Anticommutation bounds for the XYZ model on a tetrahedron with a dangling site

With Pauli matrices X, Y, Z on 5 sites, H is the sum of
XᵢXⱼ + 2YᵢYⱼ + 4ZᵢZⱼ on i–j = 1–2, 1–3, 1–4, 2–3, 2–4, 3–4, 4–5
Bound its lowest eigenvalue E₀.

Bounds, including those on the stars' eigenvalues, are rounded outwards (lower ones down, upper ones up). Percentages come from the printed bounds.

The 21 terms alone give E₀ ≥ −7×1 − 7×2 − 7×4 = −49. If strings P anticommute in pairs, (Σ cP)² = Σ c². Split H into such groups, and add up their minima:
  X₁X₂ + 2Y₁Y₃ + 4Z₂Z₃ ≥ −√21
  2Y₁Y₂ + X₂X₃ + 4Z₂Z₄ ≥ −√21
  4Z₁Z₂ + X₁X₃ + 2Y₂Y₃ ≥ −√21
  4Z₁Z₃ + X₁X₄ + 2Y₃Y₄ ≥ −√21
  2Y₁Y₄ + X₂X₄ + 4Z₄Z₅ ≥ −√21
  4Z₁Z₄ + X₃X₄ + 2Y₄Y₅ ≥ −√21
  2Y₂Y₄ + 4Z₃Z₄ + X₄X₅ ≥ −√21
So E₀ ≥ −7×√21 ≥ −32.079.

Or split H into stars, each with half of each of one site's bonds. Their lowest eigenvalues are at least −6.859 for {1,2,3}, −8.723 for {4} and −3.5 for {5}, so E₀ ≥ −32.8.

From above, take a stabilizer state with X₁X₂ = Y₁Y₂ = Z₃Z₄ = Z₄Z₅ = −1. Then Z₁Z₂ = −X₁X₂·Y₁Y₂ = −1. The other 16 terms average 0, as each anticommutes with one of these (X₁X₃ with Y₁Y₂, Y₁Y₃ with X₁X₂, Z₁Z₃ with X₁X₂, X₁X₄ with Y₁Y₂, Y₁Y₄ with X₁X₂, Z₁Z₄ with X₁X₂, X₂X₃ with Y₁Y₂, Y₂Y₃ with X₁X₂, …). So E₀ ≤ −3×4 − 2 − 1 = −15.

Diagonalization certifies −16.84869 ≤ E₀ ≤ −16.84868. Relative to that upper bound, the groups are 90% off, the stars 95% and the stabilizer state 11%. A moment bound minimizes ⟨H⟩ requiring only ⟨O†O⟩ ≥ 0, for O in the span of 1 and:
  the 15 single Paulis (12 moments after symmetry): E₀ ≥ −21.001, 25% off
  the 21 terms, knowing only which anticommute (Lovász): E₀ ≥ −32.079, 90% off
  the terms, with their true products (30 moments): E₀ ≥ −16.84869, <0.001% off
  + all strings on a site or bond (36 moments): E₀ ≥ −16.84869, <0.001% off
  + products of touching terms (45 moments, 0.1 s): E₀ ≥ −16.84869, <0.001% off
  + products of any two terms (45 moments, 0.3 s): E₀ ≥ −16.84869, <0.001% off

Uncertified means of each type of term:
term | Lovász | last relaxation | a ground state
XX | −0.218 | −0.285 | −0.285
YY | −0.436 | −0.295 | −0.296
ZZ | −0.873 | −0.383 | −0.382